A ladder of bounds on the lowest ¹Σ⁺, ³Σ⁺ and ³Π levels of two electrons on charges 3/2, 3/2, 3/2 and 1 (line, R = 1.5 bohr)

Two electrons move in the continuum around fixed point charges: X(1), X(2), X(3) and X(4) lie on a line in that order, with spacing R, where R = 1.5. In atomic units Ĥ = h₁ + h₂ + 1/r₁₂, with h = −∇²/2 − (3/2)/r_X(1) − (3/2)/r_X(2) − (3/2)/r_X(3) − 1/r_X(4). Energies omit the Coulomb energy among the centres, (3/2)/1.5 + 2·(9/4)/1.5 + (3/2)/3 + (9/4)/3 + (3/2)/4.5 ≈ 5.583. The point group is C∞v, of whose rotations about the z axis only multiples of 45° are used to sort the states. In each of the sectors ¹Σ⁺ (totally symmetric), ³Σ⁺ and ³Π (transforming like x), the levels are E₀ ≤ E₁ ≤ …, with each multiplet counted once. Enclose E₀.

Bounds are rounded outwards (lower ones and ρ down, upper ones up). Percentage gaps come from the printed numbers.

The simplest bound unites the centres. With the hydrogen-like g_A = −∇²/2 − 5.5/r_A, h = (3/11)g_X(1) + (3/11)g_X(2) + (3/11)g_X(3) + (2/11)g_X(4), so dropping the repulsion and filling each g's shells gives at least −30.25 for singlets (1s²) and −18.90625 for triplets (1s 2s). The states of h below −0.78 are counted by the eigenvalues above 1 of its Birman–Schwinger kernel. Expanding that in 1540 Sturmians, with a bound on the rest, shows that eigenvalue number 26 is at most 0.984, so there are only 25: 9×σ + 5×π + 2×δ + φ. Gaussian orbitals |i⟩ approximate those, and δ + 5×σ + 3×π more allow for correlation. Bounds on their residuals prove h ≥ Σ eᵢ|i⟩⟨i| − 0.78(1 − P), where P projects on all 38. These are the main ones used below, with their radius about the centre of charge, their mean inverse distance from each kind of centre (which shows where they sit) and their e:

orbital | √⟨r²⟩ | ⟨1/r_X(1)⟩ | ⟨1/r_X(2)⟩ | ⟨1/r_X(3)⟩ | ⟨1/r_X(4)⟩ | e
1σ | 1.19 | 0.63 | 1.34 | 0.99 | 0.42 | −3.584
2σ | 1.70 | 0.83 | 0.78 | 1.09 | 0.54 | −3.006
3σ | 2.10 | 1.09 | 0.86 | 0.60 | 0.52 | −2.379
1π | 1.93 | 0.45 | 0.65 | 0.58 | 0.37 | −1.922
4σ | 2.6 | 0.40 | 0.55 | 0.78 | 1.00 | −1.790
2π | 2.6 | 0.45 | 0.47 | 0.49 | 0.41 | −1.476
3π | 3.6 | 0.33 | 0.39 | 0.37 | 0.32 | −1.108

¹Σ⁺ has 14·15/2 (σ⊗σ) + 8·9/2 (π⊗π) + 3·4/2 (δ⊗δ) + 1·2/2 (φ⊗φ) = 148 configurations. ³Σ⁺ has 14·13/2 (σ⊗σ) + 8·7/2 (π⊗π) + 3·2/2 (δ⊗δ) = 122 configurations. ³Π has 14·8 (σ⊗π) + 8·3 (π⊗δ) + 3·1 (δ⊗φ) = 139 configurations. Without repulsion a configuration has its bare energy, the sum of its e. A state with an electron outside P is only known to lie above −3.584 − 0.78 = −4.364, a ceiling on every bound from these orbitals. Bazley's projection restores part of the repulsion: by Cauchy–Schwarz, 1/r₁₂ is at least the operator that is (Q r₁₂ Q)⁻¹ on a set Q of configurations and 0 elsewhere, so that replacement lowers every level.

Alone in Q, a configuration is lifted by 1/⟨r₁₂⟩, which is less than its true ⟨1/r₁₂⟩, while the others stay at their bare energies. The lowest few are:

sector | configuration | bare | ⟨r₁₂⟩ | bare + 1/⟨r₁₂⟩ | ⟨1/r₁₂⟩
¹Σ⁺ | (1σ)² | −3.584 − 3.584 = −7.168 | 1.495 | −6.50 | 0.900
¹Σ⁺ | 1σ 2σ | −3.584 − 3.006 = −6.590 | 1.453 | −5.90 | 0.925
¹Σ⁺ | (2σ)² | −3.006 − 3.006 = −6.012 | 2.112 | −5.54 | 0.720
¹Σ⁺ | 1σ 3σ | −3.584 − 2.379 = −5.963 | 2.058 | −5.48 | 0.759
³Σ⁺ | 1σ 2σ | −3.584 − 3.006 = −6.590 | 2.294 | −6.15 | 0.503
³Σ⁺ | 1σ 3σ | −3.584 − 2.379 = −5.963 | 2.224 | −5.51 | 0.520
³Σ⁺ | 2σ 3σ | −3.006 − 2.379 = −5.385 | 2.910 | −5.04 | 0.442
³Σ⁺ | 1σ 4σ | −3.584 − 1.790 = −5.374 | 2.717 | −5.01 | 0.451
³Π | 1σ 1π | −3.584 − 1.922 = −5.506 | 2.211 | −5.05 | 0.528
³Π | 1σ 2π | −3.584 − 1.476 = −5.060 | 2.651 | −4.68 | 0.443
³Π | 2σ 1π | −3.006 − 1.922 = −4.928 | 2.403 | −4.51 | 0.487
³Π | 1σ 3π | −3.584 − 1.108 = −4.692 | 3.503 | −4.41 | 0.354

With Q made of all configurations of the lowest orbitals (17 s in all), each sector's first two levels are bounded as follows:

orbitals | size of Q in ¹Σ⁺ | E₀ ≥ | E₁ ≥ | size of Q in ³Σ⁺ | E₀ ≥ | E₁ ≥ | size of Q in ³Π | E₀ ≥ | E₁ ≥
1 | 1 | −6.590 | −6.500 | 0 | −6.590 | −5.963 | 0 | −5.506 | −5.060
2 | 3 | −6.481 | −5.963 | 1 | −6.154 | −5.963 | 0 | −5.506 | −5.060
3 | 6 | −6.461 | −5.893 | 3 | −6.135 | −5.513 | 0 | −5.506 | −5.060
5 | 7 | −6.456 | −5.893 | 3 | −6.135 | −5.513 | 3 | −5.060 | −5.051
7 | 16 | −6.446 | −5.865 | 10 | −6.127 | −5.501 | 5 | −5.060 | −5.047
12 | 25 | −6.445 | −5.858 | 16 | −6.126 | −5.499 | 14 | −5.039 | −4.692
18 | 47 | −6.440 | −5.854 | 34 | −6.124 | −5.492 | 36 | −5.030 | −4.680
25 | 64 | −6.438 | −5.850 | 47 | −6.123 | −5.492 | 57 | −5.028 | −4.673
31 | 94 | −6.428 | −5.843 | 73 | −6.119 | −5.483 | 87 | −5.020 | −4.671
38 | 148 | −6.416 | −5.819 | 122 | −6.116 | −5.477 | 139 | −5.015 | −4.664

For a normalized ψ of K symmetrized correlated Gaussians, λ = ⟨Ĥ⟩ is an upper bound and r = (Ĥ − λ)ψ is the residual. If λ < ρ ≤ E₁, then (Ĥ − E₀)(Ĥ − ρ) ≥ 0, which gives Temple's E₀ ≥ λ − ‖r‖²/(ρ − λ). Even with half its kinetic energy, h is certified to stay above −5. So with T the electrons' kinetic energy and any s > 0, Ĥ + c ≥ (T + s)/2 for c = 10 + s/2. Dividing the product by Ĥ + c discounts the residual's short wavelengths, and gives the weighted bound E₀ ≥ λ − μ(ρ + c)/(ρ − λ) for a certified μ ≥ 2⟨r|(T + s)⁻¹|r⟩. Both norms are rounded up far enough to cover the rounding of λ.

¹Σ⁺ has ρ = −5.819, s = 2 and c = 11:

K | λ | ‖r‖² | μ | Temple's bound | weighted bound | seconds
4 | −6.244 | 3.43 | 0.229 | −14.32 | −9.036 | 0.09
8 | −6.323 | 2.62 | 0.104 | −11.53 | −7.393 | 0.2
16 | −6.363 | 1.89 | 0.0398 | −9.84 | −6.743 | 0.4
32 | −6.3788 | 1.19 | 0.0102 | −8.51 | −6.4733 | 0.9
64 | −6.3824 | 0.554 | 0.00186 | −7.366 | −6.3996 | 2.4
128 | −6.38307 | 0.244 | 0.000207 | −6.816 | −6.38498 | 7.7
256 | −6.383143 | 0.0856 | 1.74×10⁻⁵ | −6.535 | −6.383303 | 28

In the last row ρ − λ = 0.564143, so the weighted bound subtracts 1.74×10⁻⁵·5.181/0.564143 ≤ 0.000160.

³Σ⁺ has ρ = −5.477, s = 2 and c = 11:

K | λ | ‖r‖² | μ | Temple's bound | weighted bound | seconds
4 | −5.959 | 3.62 | 0.212 | −13.47 | −8.389 | 0.05
8 | −6.045 | 2.72 | 0.101 | −10.84 | −7.028 | 0.1
16 | −6.087 | 1.85 | 0.0325 | −9.12 | −6.382 | 0.3
32 | −6.0995 | 1.06 | 0.00795 | −7.81 | −6.1701 | 0.6
64 | −6.1025 | 0.573 | 0.00132 | −7.019 | −6.1142 | 1.7
128 | −6.10298 | 0.211 | 0.000148 | −6.441 | −6.10429 | 5.5
256 | −6.103030 | 0.0929 | 1.51×10⁻⁵ | −6.252 | −6.103164 | 25

In the last row ρ − λ = 0.626030, so the weighted bound subtracts 1.51×10⁻⁵·5.523/0.626030 ≤ 0.000134.

³Π has ρ = −4.664, s = 2 and c = 11 (its Gaussians also reach ³Φ, which Bazley's bound puts above −4.364):

K | λ | ‖r‖² | μ | Temple's bound | weighted bound | seconds
4 | −4.917 | 1.76 | 0.122 | −11.88 | −7.973 | 0.09
8 | −4.969 | 1.39 | 0.0540 | −9.53 | −6.091 | 0.2
16 | −4.992 | 0.925 | 0.0191 | −7.82 | −5.361 | 0.5
32 | −5.0009 | 0.519 | 0.00499 | −6.55 | −5.0948 | 1.1
64 | −5.0029 | 0.270 | 0.00111 | −5.800 | −5.0237 | 3.1
128 | −5.00331 | 0.124 | 0.000187 | −5.369 | −5.00681 | 11
256 | −5.003377 | 0.0565 | 4.42×10⁻⁵ | −5.170 | −5.004203 | 45

In the last row ρ − λ = 0.339377, so the weighted bound subtracts 4.42×10⁻⁵·6.336/0.339377 ≤ 0.000826.

Here are the lower bounds together. In brackets is each one's gap to the best upper bound, relative to the ionization energy (the ion's ground energy, from a separate trial function, less this level's upper bound: −3.578 + 6.383 = 2.805 for ¹Σ⁺, −3.578 + 6.103 = 2.525 for ³Σ⁺, −3.578 + 5.003 = 1.425 for ³Π).

method | ¹Σ⁺ | ³Σ⁺ | ³Π
united centres | −30.25 (851%) | −18.907 (507%) | −18.907 (976%)
bare | −7.168 (28%) | −6.590 (19%) | −5.506 (35%)
Bazley, one configuration | −6.590 (7.4%) | −6.154 (2.0%) | −5.060 (4.0%)
Bazley, 38 orbitals | −6.416 (1.2%) | −6.116 (0.51%) | −5.015 (0.82%)
Temple | −6.535 (5.4%) | −6.252 (5.9%) | −5.170 (12%)
weighted | −6.383303 (0.0057%) | −6.103164 (0.0053%) | −5.004203 (0.058%)
E₀ ∈ | [−6.383303, −6.383143] | [−6.103164, −6.103030] | [−5.004203, −5.003377]

³Σ⁺ − ¹Σ⁺ is in [0.279979, 0.280273], and the first row whose bound on ³Σ⁺ proves that order is "Bazley, one configuration". ³Π − ¹Σ⁺ is in [1.378940, 1.379926], and the first row whose bound on ³Π proves that order is "bare". Adding at least 5.583 for the centres puts ¹Σ⁺ above −0.801, at least 1.449 above separated centres with one 1s electron on a charge 3/2 and one 1s electron on another charge 3/2 (−9/8 − 9/8 = −2.25). Adding at least 5.583 for the centres puts ³Σ⁺ above −0.521, at least 1.729 above separated centres with one 1s electron on a charge 3/2 and one 1s electron on another charge 3/2. The lowest triplet is ³Σ⁺, as the same methods give ³Π ≥ −5.004203, ³Δ ≥ −4.431 and at least −4.364 in every other sector. The last trial functions have these means, which are not bounds (Σ runs over the electrons, and equivalent centres are averaged):

state | kinetic energy | r₁₂ | 1/r₁₂ | Σ1/r_X(1) | Σ1/r_X(2) | Σ1/r_X(3) | Σ1/r_X(4)
¹Σ⁺ | 2.311 | 1.93 | 0.663 | 1.337 | 2.321 | 1.986 | 0.893
³Σ⁺ | 2.705 | 2.51 | 0.454 | 1.539 | 1.960 | 2.021 | 0.983
³Π | 1.986 | 2.50 | 0.464 | 1.068 | 1.860 | 1.515 | 0.789